A vacancy with 15 nuclei, in a field

An electron spin 1/2 has H = 50 Sᶻ + Σ A S·I (model values, MHz) with 6 × ¹¹B (I = 3/2, A = 8), 3 × ¹¹B (I = 3/2, A = 1) and 6 × ¹⁴N (I = 1, A = −4). Bound the lowest energy E at M = Sᶻ + Σ Iᶻ = −14, 0 and 10.

Bounds are rounded outwards (lower ones down, upper ones up), and the pieces' minima and the coefficients in Hψ/ψ are rounded down. Gains and percentages come from the printed bounds.

A star of bonds has no sign problem, so by Perron–Frobenius each group's total spin K is maximal in the lowest state, K = (9, 9/2, 6). Give each a piece A S·K + βSᶻ − μm, with m = Sᶻ + Kᶻ. These sum to H − μM if Σβ = 50 + 2μ, and then E ≥ μM + the sum of their minima. Their lower Breit–Rabi levels are −A/4 − μm − ½√(A²(K+½)² + 2Aβm + β²), or AK/2 ± β/2 − μm in the stretched states m = ±(K+½). With μ = 0, β = (44, 6, 0) gives E ≥ −60.515 − 5.471 − 12.000 = −77.986 at every M.

Barta's bound is E ≥ min Hψ/ψ for any ψ > 0, with the off-diagonal elements made negative. View a group as 2K qubits with n up, and take ψ = Π zⁿ. To the diagonal energy, flip-flops add −Σ|A|z(2K − n)/2 with the electron up, and −Σ|A|n/(2z) with it down.

M = −14. The basis state Sᶻ = −1/2, Kᶻ = (−3, −9/2, −6) gives E ≤ −(50 − 8×3 − 1×9/2 + 4×6)/2 = −22.75. With μ = −3.2 the minima are:
  A = 8, β = 59.6, at m = −7/2: −2 − 11.2 − ½√(76² − 3337.6 + 59.6²) ≥ −51.900
  A = 1, β = 2, at m = −4: −0.25 − 12.8 − ½√(5² − 16 + 2²) ≥ −14.853
  A = −4, β = −18, at m = −11/2: 1 − 17.6 − ½√(26² − 792 + 18²) ≥ −23.812
So E ≥ −51.900 − 14.853 − 23.812 + 44.8 = −45.765. With z = (0.643, 0.0514, 0.164), Hψ/ψ is at least:
  electron up, Σn = 5: −51.714 + 6.572n₁ + 0.525n₂ − 1.672n₃, least at (0, 0, 5): −60.074
  electron down, Σn = 6: 1.25 − 10.221n₁ − 10.228n₂ − 10.196n₃, least at (0, 6, 0): −60.118
So E ≥ −60.118 by Barta. Diagonalizing 49 states certifies [−45.1107, −45.1106], with ⟨Kᶻ⟩ ≈ (−3.79, −4.46, −5.54).

M = 0. The basis state Sᶻ = −1/2, Kᶻ = (9, −5/2, −6) gives E ≤ −(50 + 8×9 − 1×5/2 + 4×6)/2 = −71.75. With μ = −0.6 the minima are:
  A = 8, β = 38.8, at m = 17/2: −2 + 5.1 − ½√(76² + 5276.8 + 38.8²) ≥ −52.932
  A = 1, β = 16, at m = −3: −0.25 − 1.8 − ½√(5² − 96 + 16²) ≥ −8.851
  A = −4, β = −6, at m = −13/2 (stretched): −12 + 3 − 3.9 ≥ −12.900
So E ≥ −52.932 − 8.851 − 12.900 = −74.683. With z = (1.4, 1.4, 1), Hψ/ψ is at least:
  electron up, Σn = 19: −132.35 + 9.6n₁ + 1.2n₂, least at (0, 7, 12): −123.95
  electron down, Σn = 20: 1.25 − 6.858n₁ − 0.858n₂, least at (18, 2, 0): −123.91
So E ≥ −123.95 by Barta. Diagonalizing 252 states certifies [−74.085, −74.084], with ⟨Kᶻ⟩ ≈ (8.86, −2.46, −5.92).

M = 10. The basis state Sᶻ = −1/2, Kᶻ = (9, 9/2, −3) gives E ≤ −(50 + 8×9 + 1×9/2 + 4×3)/2 = −69.25. With μ = 1.4 the minima are:
  A = 8, β = 10, at m = 17/2: −2 − 11.9 − ½√(76² + 1360 + 10²) ≥ −56.433
  A = 1, β = 3, at m = 4: −0.25 − 5.6 − ½√(5² + 24 + 3²) ≥ −9.658
  A = −4, β = 39.8, at m = −7/2: 1 + 4.9 − ½√(26² + 1114.4 + 39.8²) ≥ −23.145
So E ≥ −56.433 − 9.658 − 23.145 + 14 = −75.236. With z = (2.7, 28.6, 8.4), Hψ/ψ is at least:
  electron up, Σn = 29: −525.95 + 14.8n₁ + 14.8n₂ + 14.8n₃, least at (18, 9, 2): −96.75
  electron down, Σn = 30: 1.25 − 5.482n₁ − 0.518n₂ + 1.761n₃, least at (18, 9, 3): −96.805
So E ≥ −96.805 by Barta. Diagonalizing 120 states certifies [−72.796, −72.795], with ⟨Kᶻ⟩ ≈ (8.80, 4.49, −2.83).

Each bound's distance from the upper end of E's enclosure, relative to that end's gain below the basis state. The last two bounds optimize a log ψ that is quadratic in the n's:
M | gain | pieces | Barta | quadratic, lower | quadratic, upper
−14 | 22.3606 | 2.9% | 67% | −45.26 (0.67%) | −45.1105 (<0.01%)
0 | 2.334 | 26% | 2137% | −76.75 (114%) | −74.071 (0.56%)
10 | 3.545 | 69% | 677% | −75.92 (88%) | −72.751 (1.2%)